A correlation in the Ising ferromagnet on a two-dimensional net with coordination 4 and 5

The infinite net has sites A, B and C in each cell (x,y). The bonds are A–B, A–B(1,0), A–C, A–C(0,−1), A–C(−1,−1), B–C, B–C(−1,0) and their translates, where a bare letter means cell 0. Each site has a spin + or −, and δᵢⱼ is 1 for equal spins and 0 otherwise. The Boltzmann weight has a factor (3/2)^δᵢⱼ for each bond. Up to a shift of the energy's zero, that is H = −ΣJσᵢσⱼ with βJ = 0.203. Bound ⟨δᵢⱼ⟩ on sites A and B, averaged over the lattice's symmetries, in any periodic Gibbs state.

Bounds are rounded outwards (lower ones down, upper ones up), and the gaps between them come from the printed numbers.

Averaging over lattice symmetries and reversing all spins keeps a state Gibbs. In a Gibbs state any finite set of free sites has Boltzmann probabilities given its boundary (the Dobrushin–Lanford–Ruelle equations), but the boundary's distribution is unknown. So any quantity's average lies between its least and greatest conditional mean, and terms that average to zero by symmetry may be added to it first. The tables give these conditional means, with one boundary state for each distinct row of means, and in each ⟨X⟩ is the wanted average.

Let site 0 = B be free, with the boundary 1 = A, 2 = A(−1,0), 3 = C, 4 = C(−1,0). Take X = (δ₀₁ + δ₀₂ + δ₀₃ + δ₀₄)/4.
boundary | odds +:− | X
++++ | 81:16 | 81/97
+++− | 9:4 | 31/52
++−− | 1:1 | 1/2
X is least at ++−−, so ⟨X⟩ ≥ 1/2. X is greatest at ++++, so ⟨X⟩ ≤ 81/97.

Let sites 0 = A and 1 = B be free, with the boundary 2 = B(1,0), 3 = C, 4 = C(0,−1), 5 = C(−1,−1), 6 = A(−1,0), 7 = C(−1,0). Take X = δ₀₁, Y = δ₀₆, V = (δ₃₇ + δ₄₅)/2 and W = (δ₀₂ + δ₁₃ + δ₁₆ + δ₁₇ + δ₂₃)/5. By symmetry ⟨Y⟩ = ⟨V⟩ and ⟨X⟩ = ⟨W⟩.
boundary | odds ++:+−:−+:−− | X | Y | V | W | X − (1/14)(Y − V) − (1/11)(X − W) | X + (2/15)(Y − V) + (3/13)(X − W)
++++++ | 2187:432:288:128 | 463/607 | 0.863 | 1 | 0.862 | 0.782 | 0.722
+++++− | 243:108:32:32 | 55/83 | 351/415 | 1/2 | 0.702 | 0.642 | 0.700
++++−+ | 243:108:32:32 | 55/83 | 64/415 | 1 | 0.702 | 0.727 | 0.541
++++−− | 243:243:32:72 | 63/118 | 52/295 | 1/2 | 0.672 | 0.570 | 0.459
+++−++ | 243:48:72:32 | 55/79 | 291/395 | 1/2 | 0.826 | 0.691 | 0.698
+++−+− | 27:12:8:8 | 7/11 | 39/55 | 0 | 184/275 | 0.589 | 2586/3575
+++−−+ | 27:12:8:8 | 7/11 | 16/55 | 1/2 | 184/275 | 0.654 | 0.601
+++−−− | 27:27:8:18 | 9/16 | 13/40 | 0 | 259/400 | 0.547 | 0.586
++−−++ | 81:16:54:24 | 3/5 | 97/175 | 1 | 677/875 | 0.648 | 0.500
++−−+− | 9:4:6:6 | 3/5 | 13/25 | 1/2 | 78/125 | 0.601 | 0.597
++−−−+ | 9:4:6:6 | 3/5 | 12/25 | 1 | 78/125 | 0.639 | 0.525
++−−−− | 6:6:4:9 | 3/5 | 13/25 | 1/2 | 77/125 | 0.600 | 0.599
+−++++ | 27:12:8:8 | 7/11 | 39/55 | 1/2 | 129/275 | 0.606 | 0.703
+−+++− | 27:27:8:18 | 9/16 | 27/40 | 1 | 179/400 | 0.575 | 0.546
+−++−+ | 27:27:8:18 | 9/16 | 13/40 | 1/2 | 179/400 | 0.565 | 0.566
+−++−− | 108:243:32:162 | 54/109 | 194/545 | 1 | 0.575 | 0.549 | 0.391
+−+−++ | 9:4:6:6 | 3/5 | 13/25 | 0 | 53/125 | 0.547 | 0.710
+−+−+− | 6:6:4:9 | 3/5 | 12/25 | 1/2 | 52/125 | 0.585 | 0.640
+−+−−+ | 6:6:4:9 | 3/5 | 13/25 | 0 | 52/125 | 0.5461 | 0.712
+−+−−− | 24:54:16:81 | 3/5 | 97/175 | 1/2 | 69/125 | 0.592 | 0.618
+−−−++ | 18:8:27:27 | 9/16 | 13/40 | 1/2 | 151/400 | 0.558 | 0.582
+−−−+− | 8:8:12:27 | 7/11 | 16/55 | 1 | 106/275 | 0.664 | 0.600
+−−−−+ | 8:8:12:27 | 7/11 | 39/55 | 1/2 | 106/275 | 0.599 | 0.722
+−−−−− | 32:72:48:243 | 55/79 | 291/395 | 1 | 0.531 | 0.700 | 0.699
X − (1/14)(Y − V) − (1/11)(X − W) is least at +−+−−+, so ⟨X⟩ ≥ 0.5461. X + (2/15)(Y − V) + (3/13)(X − W) is greatest at +++−+−, so ⟨X⟩ ≤ 2586/3575.

Let sites 0 = A, 1 = B and 2 = B(1,0) be free, with the boundary 3 = C, 4 = C(0,−1), 5 = C(−1,−1), 6 = A(−1,0), 7 = C(−1,0), 8 = A(1,0), 9 = C(1,0). Take X = (δ₀₁ + δ₀₂)/2, Y = (δ₁₃ + δ₁₆ + δ₁₇ + δ₂₃ + δ₂₈ + δ₂₉)/6, V = (δ₀₆ + δ₀₈)/2 and W = δ₄₅. By symmetry ⟨X⟩ = ⟨Y⟩ and ⟨V⟩ = ⟨W⟩.
boundary | X | Y | V | W | X + (2/25)(X − Y) − (1/31)(V − W) | X + (3/5)(X − Y) + (1/19)(V − W)
+++++++ | 721/961 | 0.81210 | 0.83922 | 1 | 0.750 | 0.705
++++++− | 645/923 | 0.681 | 291/355 | 1 | 0.706 | 0.700
+++++−+ | 645/923 | 0.681 | 1/2 | 1 | 0.716 | 0.683
+++++−− | 0.633 | 0.659 | 1/2 | 1 | 0.647 | 0.591
++++−+− | 83/127 | 70/127 | 507/635 | 1 | 0.668 | 0.704
++++−−+ | 83/127 | 70/127 | 1/2 | 1 | 0.678 | 0.689
++++−−− | 31/52 | 83/156 | 1/2 | 1 | 0.617 | 0.608
+++−+−+ | 83/127 | 70/127 | 128/635 | 1 | 0.687 | 0.673
+++−+−− | 31/52 | 83/156 | 8/35 | 1 | 0.626 | 0.594
+++−−−− | 72/131 | 203/393 | 169/655 | 1 | 0.576 | 0.530
++−++++ | 0.676 | 0.792 | 0.699 | 0 | 0.644 | 0.643
++−+++− | 243/377 | 0.6653 | 97/145 | 0 | 0.621 | 0.667
++−++−+ | 243/377 | 0.6653 | 1/2 | 0 | 0.627 | 0.658
++−++−− | 223/368 | 0.653 | 1/2 | 0 | 0.586 | 0.604
++−+−+− | 33/53 | 86/159 | 169/265 | 0 | 0.609 | 67/95
++−+−−+ | 33/53 | 86/159 | 1/2 | 0 | 0.613 | 0.698
++−+−−− | 31/52 | 83/156 | 1/2 | 0 | 0.585 | 0.661
++−−+−+ | 33/53 | 86/159 | 96/265 | 0 | 0.617 | 0.691
++−−+−− | 31/52 | 83/156 | 2/5 | 0 | 0.588 | 0.656
++−−−−− | 45/77 | 122/231 | 169/385 | 0 | 0.57476 | 0.641
+−−++++ | 0.5754 | 0.7648 | 0.5076 | 1 | 0.576 | 0.436
+−−+++− | 306/533 | 0.645 | 97/205 | 1 | 0.585 | 0.504
+−−++−+ | 306/533 | 0.645 | 1/2 | 1 | 0.585 | 0.505
+−−++−− | 205/358 | 231/358 | 1/2 | 1 | 0.583 | 0.503
+−−+−+− | 45/77 | 122/231 | 169/385 | 1 | 0.607 | 0.589
+−−+−−+ | 45/77 | 122/231 | 1/2 | 1 | 0.605 | 0.592
+−−−+−+ | 45/77 | 122/231 | 216/385 | 1 | 0.603 | 0.595
+−−−+−− | 31/52 | 83/156 | 3/5 | 1 | 0.614 | 0.614
+−−−−−− | 33/53 | 86/159 | 169/265 | 1 | 0.641 | 0.653
X + (2/25)(X − Y) − (1/31)(V − W) is least at ++−−−−−, so ⟨X⟩ ≥ 0.5747. X + (3/5)(X − Y) + (1/19)(V − W) is greatest at ++−+−+−, so ⟨X⟩ ≤ 67/95.

Using every such identity gives a linear program for the boundary states' probabilities. Each row below adds one set of free sites, which replaces any that it contains. Gaps are relative to |⟨δᵢⱼ⟩ − 1/2|, the distance from random states, which is 0.133 at the last row's midpoint.
region added | unknowns | ⟨δᵢⱼ⟩ ≥ | ⟨δᵢⱼ⟩ ≤ | gap | time
each single site | 15 | 0.500 | 0.775 | 207% | 0.02 s
A, B | 32 | 0.574 | 0.702 | 96% | 0.02 s
A, C | 46 | 0.579 | 0.689 | 83% | 0.03 s
C(−1,−1), A | 118 | 0.580 | 0.689 | 82% | 0.06 s
A, A(1,0), B(1,0) | 122 | 0.590 | 0.676 | 65% | 0.05 s
A, B, B(1,0) | 158 | 0.594 | 0.674 | 60% | 0.09 s
A, B, C, B(1,0) | 152 | 0.596 | 0.670 | 56% | 0.07 s
A, C, A(1,0), B(1,0), C(1,0) | 160 | 0.606 | 0.666 | 45% | 0.07 s
A, B, C, A(1,0), B(1,0), C(1,0) | 208 | 0.613 | 0.653 | 30% | 0.2 s
A, B, C, A(1,0), B(1,0), C(1,0), B(2,0) | 224 | 0.614 | 0.651 | 28% | 0.2 s

In row 9, the range is [0.598, 0.695] from one region and its own symmetries alone, the same with identities between single sites and [0.613, 0.653] with those between pairs. With the weight (3/2)^(δᵢⱼ) changed to w^(δᵢⱼ), row 9 gives [0.535, 0.537] at w = 8/7, [0.560, 0.567] at w = 5/4, [0.685, 0.857] at w = 2 and [0.747, 0.981] at w = 3.